Free energy of the Ising antiferromagnet in a field on the ruby lattice

The infinite ruby lattice has sites A to F in each cell (x,y). The bonds are A–B, A–C, A–D(−1,0), A–E(0,−1), B–C, B–D, B–F(0,−1), C–E, C–F(−1,0), D–E, D–F, E–F and their translates, where a bare letter means cell 0. Each site has a spin + or −, and δᵢⱼ is 1 for equal spins and 0 otherwise, while uᵢ is 1 for + and 0 for −. The Boltzmann weight has a factor (2/3)^δᵢⱼ for each bond and (5/2)^uᵢ for each site. Up to a shift of the energy's zero, that is H = −ΣJσᵢσⱼ − hΣσᵢ with βJ = −0.203 and βh = 0.458. Z sums these weights on a box of N sites with free boundaries. Bound p = lim (ln Z)/N, which is −βf per site.

Bounds are rounded outwards (lower ones down, upper ones up). Gaps and percentages come from the printed numbers.

Give the states +, − independent probabilities (5/8, 3/8) on every site. By Gibbs–Bogoliubov, p is at least any state's entropy plus its mean log weight, here 0.6616 + (17/16) ln(2/3) + (5/8) ln(5/2), so p ≥ 0.8034.

Order the sites by y, then x, then letter, and write the weight as a product of one factor W per site, which depends on that site and on a few earlier ones, its shield. Summing over the last site turns its W into a number R(shield), and so on backwards, so each site multiplies Z by between min R and max R. Moving a positive factor from some sites in one W to their translates in another leaves p unchanged, and can make R more even. Each site is numbered 0, and its shield 1, 2, … is the first k of its list, but always includes those before the semicolon, with which it interacts.
A: D(−1,0), E(0,−1); F(−1,0), F(0,−1), E(1,−1), F(1,−1), E(2,−1), E(−1,0), F(2,−1)
B: A, F(0,−1); F(−1,0), E(1,−1), F(1,−1), E(2,−1), E(−1,0), F(2,−1), F(−2,0)
C: B, A, F(−1,0); E(1,−1), F(1,−1), E(−1,0), E(2,−1), F(2,−1), F(−2,0)
D: B; C, E(1,−1), F(1,−1), E(2,−1), F(−1,0), F(2,−1), E(−1,0), E(3,−1)
E: D, C; F(1,−1), E(1,−1), F(−1,0), E(−1,0), E(2,−1), F(2,−1), F(−2,0)
F: E, D; F(1,−1), E(1,−1), E(2,−1), F(−1,0), F(2,−1), E(−1,0), E(3,−1)

With nothing moved, only the sites that interact with site 0 matter.
A: W = (2/3)^(δ₀₁ + δ₀₂) · (5/2)^u₀, so R(++) = 10/9 + 1 = 19/9, R(+−) = R(−+) = 5/3 + 2/3 = 7/3, R(−−) = 5/2 + 4/9 = 53/18.
B: W = (2/3)^(δ₀₁ + δ₀₂) · (5/2)^u₀, so R(++) = 10/9 + 1 = 19/9, R(+−) = R(−+) = 5/3 + 2/3 = 7/3, R(−−) = 5/2 + 4/9 = 53/18.
C: W = (2/3)^(δ₀₁ + δ₀₂ + δ₀₃) · (5/2)^u₀, so R(+++) = 20/27 + 1 = 47/27, R(++−) = R(+−+) = R(−++) = 10/9 + 2/3 = 16/9, R(+−−) = R(−+−) = R(−−+) = 5/3 + 4/9 = 19/9, R(−−−) = 5/2 + 8/27 = 151/54.
D: W = (2/3)^δ₀₁ · (5/2)^u₀, so R(+) = 5/3 + 1 = 8/3, R(−) = 5/2 + 2/3 = 19/6.
E: W = (2/3)^(δ₀₁ + δ₀₂) · (5/2)^u₀, so R(++) = 10/9 + 1 = 19/9, R(+−) = R(−+) = 5/3 + 2/3 = 7/3, R(−−) = 5/2 + 4/9 = 53/18.
F: W = (2/3)^(δ₀₁ + δ₀₂) · (5/2)^u₀, so R(++) = 10/9 + 1 = 19/9, R(+−) = R(−+) = 5/3 + 2/3 = 7/3, R(−−) = 5/2 + 4/9 = 53/18.
Hence 19/9 × 19/9 × 47/27 × 8/3 × 19/9 × 19/9 ≤ e^(6p) ≤ 53/18 × 53/18 × 151/54 × 19/6 × 53/18 × 53/18, and 0.753 ≤ p ≤ 1.084.

At k = 1, move factors from 1 of A to 0 of D; 2 of A to 0 of E; 2 of C to 0 of A; 1 of C to 0 of B; 3 of C to 0 of F; 1 of D to 0 of B; 2 of E to 0 of C; 1 of E to 0 of D; 2 of F to 0 of D and 1 of F to 0 of E.
A: W = (2/3)^(δ₀₁ + δ₀₂) · (5/2)^u₀ · (8/7)^(−u₀ + u₁ + u₂), so R(++) = 80/63 + 64/49 = 1136/441, R(+−) = R(−+) = 5/3 + 16/21 = 17/7, R(−−) = 35/16 + 4/9 = 379/144.
B: W = (2/3)^(δ₀₁ + δ₀₂) · (5/2)^u₀ · (7/8)^u₀ · (9/10)^u₀, so R(++) = 7/8 + 1 = 15/8, R(+−) = R(−+) = 21/16 + 2/3 = 95/48, R(−−) = 63/32 + 4/9 = 695/288.
C: W = (2/3)^(δ₀₁ + δ₀₂ + δ₀₃) · (5/2)^u₀ · (8/7)^(u₁ + u₂ + u₃) · (8/9)^u₀, so R(+++) = 0.983 + 1.493 = 2.476, R(++−) = R(+−+) = R(−++) = 1.290 + 0.871 = 2.161, R(+−−) = R(−+−) = R(−−+) = 1.693 + 0.508 = 2.201, R(−−−) = 2.2222 + 0.2963 ≈ 2.519.
D: W = (2/3)^δ₀₁ · (5/2)^u₀ · (7/8)^(2u₀) · (10/9)^u₁ · (8/9)^u₀, so R(+) = 1225/972 + 10/9 = 2305/972, R(−) = 245/144 + 2/3 = 341/144.
E: W = (2/3)^(δ₀₁ + δ₀₂) · (5/2)^u₀ · (7/8)^(2u₀) · (9/8)^(u₁ + u₂), so R(++) = 1.0767 + 1.2656 ≈ 2.342, R(+−) = R(−+) = 1.436 + 0.750 = 2.186, R(−−) = 1.9141 + 0.4444 ≈ 2.359.
F: W = (2/3)^(δ₀₁ + δ₀₂) · (5/2)^u₀ · (7/8)^(u₀ − u₁ − u₂), so R(++) = 80/63 + 64/49 = 1136/441, R(+−) = R(−+) = 5/3 + 16/21 = 17/7, R(−−) = 35/16 + 4/9 = 379/144.
Hence, rounding outwards, 17/7 × 15/8 × 2.160 × 341/144 × 2.185 × 17/7 ≤ e^(6p) ≤ 379/144 × 695/288 × 2.519 × 2305/972 × 2.359 × 379/144, and 0.802 ≤ p ≤ 0.911.

Next, arbitrary moved factors are optimized for each side separately, the lower one by a local search. The upper bound is then the Markov entropy decomposition, which replaces the entropy per site by that of a site given its shield. Gaps are relative to Δ = p − 0.7458, the gain over uniformly random states, which is 0.0916 at the midpoint of the best bounds.
k | shield states | p ≥ | p ≤ | gap/Δ | time
1 | 26 | 0.820 | 0.856 | 39% | 0.1 s
2 | 28 | 0.823 | 0.852 | 32% | 0.1 s
3 | 48 | 0.832 | 0.843 | 12% | 0.1 s
4 | 96 | 0.83704 | 0.83772 | 0.74% | 0.2 s
5 | 192 | 0.83730 | 0.83745 | 0.16% | 0.2 s
6 | 384 | 0.837359 | 0.837402 | 0.047% | 0.3 s
7 | 768 | 0.837372 | 0.837385 | 0.014% | 1 s
8 | 1,536 | 0.8373776 | 0.8373791 | 0.0016% | 7 s
9 | 3,072 | 0.83737813 | 0.83737854 | 0.00045% | 32 s

The Bethe approximation, 0.8391, lies 1.9% of Δ above the best upper bound. At k = 6, the upper bound is 1.084 with nothing moved, 0.8776 with one-site factors, 0.837954 with pairs, 0.837404 with triples and 0.837402 with four-site factors, as with all factors.

The local distribution that attains the k = 9 upper bound has, uncertified, ⟨δᵢⱼ⟩ = 0.445 and ⟨uᵢ⟩ = 0.615, against 0.531 and 0.625 in the product state. With the weight (5/2)^(uᵢ) changed to w^(uᵢ), the bounds on p are these.
w | product state ≥ | k = 6 ≥ | k = 6 ≤
4/3 | 0.437 | 0.475380 | 0.475448
5/3 | 0.561 | 0.598190 | 0.598251
2 | 0.667 | 0.703184 | 0.703237
5/2 | 0.803 | 0.837359 | 0.837402
3 | 0.919 | 0.951601 | 0.951636
4 | 1.111 | 1.140235 | 1.140258
6 | 1.400 | 1.423243 | 1.423254